A strict-correlation bound on the ground state of six electrons hopping on 5 sites of a triangular lattice

A finite lattice model has six spin-½ electrons, at most two per site. Along two unit vectors at 60°, the sites are A (1,0), B (2,0), C (0,1), D (1,1), E (0,2):

   A B
  C D
   E

The Coulomb pair energy 60/r is rounded to w = 60, 35, 30 at squared distances r² = 1, 3, 4. A pair on one site has w = 180. An attraction −w to each of A and B (−180 on the site itself) gives the rounded site energies v = A −240, B −240, C −95, D −120, E −65. With n_i counting the particles on site i, the Hamiltonian is Ĥ = T + Σ v_i n_i + W, where W is the total repulsion and T hops with amplitude −t = −10 along the bonds AB, AC, AD, BD, CD, CE, DE. E₀ is its lowest eigenvalue.

Bounds are rounded outwards (lower ones down, upper ones up). Gaps come from the printed numbers.

The pair energies are
    A   B   C   D   E
A 180  60  60  60  35
B     180  35  60  30
C         180  60  60
D             180  60
E                 180

Upper bounds. Without hopping, the best configuration (list of occupied sites) is AABBCE, with repulsion 980 and site energy −1120, so E₀ ≤ −140. A trial vector from diagonalizing 100 states of least |S_z| gives E₀ ≤ −157.72, with ⟨n⟩ = A 1.91, B 1.97, C 0.88, D 0.24, E 0.99 (rounding makes them total 5.99). Gaps are relative to the 17.72 that hopping gains.

Lower bounds. For any potential u, Ĥ = (T + Σ (v_i + u_i) n_i) + (W − Σ u_i n_i). The first part describes free fermions, and is at least the sum of its lowest filled levels, which are rounded down here. The second is classical, and is at least its minimum over the 45 configurations.
1. Take u = 0. The filled levels sum to −2·251.97 − 2·230.37 − 2·124.27 = −1213.22. The classical minimum is 885, at ABBCDE (tied with ABCDEE). So E₀ ≥ −328.22 (gap 962%).
2. Take u = −v, which leaves bare hopping. The filled levels sum to −2·29.36 − 2·6.19 + 2·4.62 = −61.86. The classical minimum is 980 − 1120 = −140, at AABBCE. So E₀ ≥ −201.86 (gap 249%).
3. Take the mean field of the trial occupations, Σ_{j≠i} w_ij ⟨n_j⟩ + 90⟨n_i⟩, rounded and shifted: u = (110, 85, 55, 85, 0). The filled levels sum to −2·160.02 − 2·128.07 − 2·72.11 = −720.40. The classical minimum is 885 − 420 = 465, at ABBCDE. So E₀ ≥ −255.40 (gap 551%).
4. Maximize over u, which is Kohn–Sham theory with the strictly correlated functional, and round: u = (163, 133, 22, 68, 0). The filled levels sum to −2·113.71 − 2·89.57 − 2·70.45 = −547.46. The classical minimum is 980 − 614 = 366, at AABBCE (tied with AABCDE and ABBCDE). So E₀ ≥ −181.46 (gap 134%).

Before u is rounded, mixtures of the free ground states and of the classical minima share one density, A 1.74, B 1.96, C 1.00, D 0.30, E 1.00 (uncertified). The determinant of the filled levels is itself a trial state, with energy at most −113.2, which is worse than not hopping at all. The gap of 23.74 has two sources: the trial vector lies 16.55 above step 4's sum of levels and 7.19 above its classical minimum. Eight of the vector's likeliest configurations are
configuration | repulsion W | Σu | W − Σu above its minimum | probability
AABBCE | 980 | 614 | 0 | 0.714
AABBDE | 1030 | 660 | 4 | 0.104
ABBCDE | 885 | 519 | 0 | 0.074
AABBCD | 1090 | 682 | 42 | 0.035
AABBEE | 1040 | 592 | 82 | 0.027
AABCDE | 915 | 549 | 0 | 0.023
AABBCC | 1160 | 636 | 158 | 0.0080
ABBCCE | 955 | 473 | 116 | 0.0079

Changing the hopping, with u optimized anew and each gap relative to that hopping's gain:
t | E₀ ≥, with u = 0 | E₀ ≥, best u | E₀ ≤ | gap
1 | −315.2 | −142.436 | −140.216 | 1028%
3 | −316.3 | −149.25 | −141.87 | 395%
10 | −328.3 | −181.46 | −157.72 | 134%
30 | −401.1 | −290.74 | −242.90 | 46%
100 | −757.1 | −704.37 | −628.93 | 15%